Building a superpotential for a sum of two powers, one function at a time

In the continuum in three dimensions, H = −∇² + V(r) (ħ = 1, mass ½), with V(r) = r − 1/r. Bound the lowest level E with ℓ = 0 and with ℓ = 1 by factorizing H. Errors are relative to the kinetic energy.

Bounds are rounded outwards (lower ones down, upper ones up). Errors come from the printed numbers, unless stated otherwise.

For ℓ = 0 and any φ(r), let A = d/dr − 1/r + φ. On reduced radial functions H = A†A + L, where L = V + φ′ + 2φ/r − φ², so E ≥ inf L (Barta), as A†A ≥ 0. If the solution of Au = 0 has a finite norm and energy, it gives the upper bound ⟨L⟩. Maximizing inf L is a convex problem. Of 32 candidate terms, each step adds the one that does best and can be rounded and proved in interval arithmetic, with near ties going to the shorter formula. A few of the others, picked by rank, are compared with it, using unrounded and uncertified optima. The tables give each step's bounds, L at a few radii, and the time to round and prove the lower bound. Errors are measured from the middle of the node count's interval.

1. Alone, √(0.5 + r) leaves an error of 6.5%. Using a constant instead would make it 5.3 times as large, and using 1/(5 + r) instead would make it 7.5 times as large. With φ = 0.8√(0.5 + r), L = −1/r − 0.32 + 0.36r + 1.6√(0.5 + r)/r + 0.4/√(0.5 + r) ≥ 1.322, tightest at r ≈ 1.1. Here u = r exp(−8(0.5 + r)^(3/2)/15).
2. Adding r/√(25 + r²) removes 82% of the error. That gain would be 92% as large with r e^(−2r), 71% with a constant and under 1% with 1/r. With φ = 0.7072√(0.5 + r) + 0.53r/√(25 + r²), L = −1/r − 0.25006592 + 0.49986816r + 1.4144√(0.5 + r)/r + 0.3536/√(0.5 + r) − 0.749632r√(0.5 + r)/√(25 + r²) + 1.59/√(25 + r²) − 0.2809r²/(25 + r²) − 0.53r²/(25 + r²)^(3/2) ≥ 1.384, tightest at r ≈ 1.3. Here u = r exp(−884(0.5 + r)^(3/2)/1875 − 0.53√(25 + r²)).
3. Adding √r removes 94% of the error. That gain would be 99% as large with 1/√r, 92% with √(1 + r) and 72% with r e^(−r²). With φ = 0.721√(0.5 + r) + 0.704r/√(25 + r²) − 0.05714√r, φ′ = 0.3605/√(0.5 + r) + 17.6/(25 + r²)^(3/2) − 0.02857/√r and L ≥ 1.397, tightest at r ≈ 0.79 and 2.0.

A validated node count gives 1.39787564 < E < 1.39787565, with a kinetic energy near 1.17.
step | lower | error | upper | error | L(0.2) | L(0.65) | L(1.2) | L(1.9) | L(3) | time
1 | 1.322 | 6.5% | 1.4000 | 0.18% | 1.923 | 1.388 | 1.324 | 1.400 | 1.638 | 10 ms
2 | 1.384 | 1.2% | 1.397942 | 0.0057% | 1.481 | 1.405 | 1.385 | 1.392 | 1.440 | 50 ms
3 | 1.397 | 0.075% | 1.3978798 | 0.00036% | 1.39860 | 1.39719 | 1.39753 | 1.39709 | 1.40750 | 80 ms

Refitting without one term multiplies the final unrounded error by ∞ (√(0.5 + r)), 69 (r/√(25 + r²)) and 16 (√r). At step 3 the dual optimum (uncertified), the lowest-energy distribution that these terms can't rule out, puts probabilities 0.0153, 0.5807 and 0.4040 at r ≈ 0.123, 0.794 and 2.03. Its ⟨r⟩ ≈ 1.28 and ⟨V⟩ ≈ 0.228 compare with the true 1.28 and 0.226.

For ℓ = 1, L = V + φ′ + 4φ/r − φ².

1. Alone, √(0.5 + r) leaves an error of 9.5%. Using a constant instead would make it 3.0 times as large, and using 1/(5 + r) instead would make it 4.3 times as large. With φ = 0.7√(0.5 + r), L = −1/r − 0.245 + 0.51r + 2.8√(0.5 + r)/r + 0.35/√(0.5 + r) ≥ 2.7, tightest at r ≈ 1.9. Here u = r² exp(−7(0.5 + r)^(3/2)/15).
2. Adding r/√(25 + r²) removes 96% of the error. That gain would be 92% as large with r/(1 + r²). With φ = 0.393√(0.5 + r) + 1.319r/√(25 + r²), L = −1/r − 0.0772245 + 0.845551r + 1.572√(0.5 + r)/r + 0.1965/√(0.5 + r) − 1.036734r√(0.5 + r)/√(25 + r²) + 6.595/√(25 + r²) − 1.739761r²/(25 + r²) − 1.319r²/(25 + r²)^(3/2) ≥ 2.8207, tightest at r ≈ 1.1 and 2.6. Here u = r² exp(−0.262(0.5 + r)^(3/2) − 1.319√(25 + r²)).
3. Adding r e^(−0.04r²) removes 30% of the error. That gain would be 96% as large with e^(−0.2r). With φ = 0.41√(0.5 + r) + 1.45r/√(25 + r²) − 0.0428r e^(−0.04r²), φ′ = 0.205/√(0.5 + r) + 36.25/(25 + r²)^(3/2) + 0.001712(2r² − 25)e^(−0.04r²) and L ≥ 2.8222, tightest at r ≈ 1.4 and 2.9.

A validated node count gives 2.8256466 < E < 2.8256467, with a kinetic energy near 1.32.
step | lower | error | upper | error | L(0.6) | L(1.3) | L(2) | L(2.8) | L(4) | time
1 | 2.7 | 9.5% | 2.8340 | 0.63% | 3.62 | 2.80 | 2.71 | 2.84 | 3.19 | 10 ms
2 | 2.8207 | 0.37% | 2.825738 | 0.0069% | 2.8503 | 2.8218 | 2.8230 | 2.8216 | 2.8781 | 30 ms
3 | 2.8222 | 0.26% | 2.825666 | 0.0015% | 2.8879 | 2.8224 | 2.8240 | 2.8225 | 2.8362 | 40 ms

At step 3 the dual optimum (uncertified), the lowest-energy distribution that these terms can't rule out, puts probabilities 0.5358 and 0.4642 at r ≈ 1.354 and 2.884. Its ⟨r⟩ ≈ 2.06 and ⟨V⟩ ≈ 1.51 compare with the true 2.07 and 1.51.

These factorizations alone put the excitation energy between 1.4243 and 1.4287.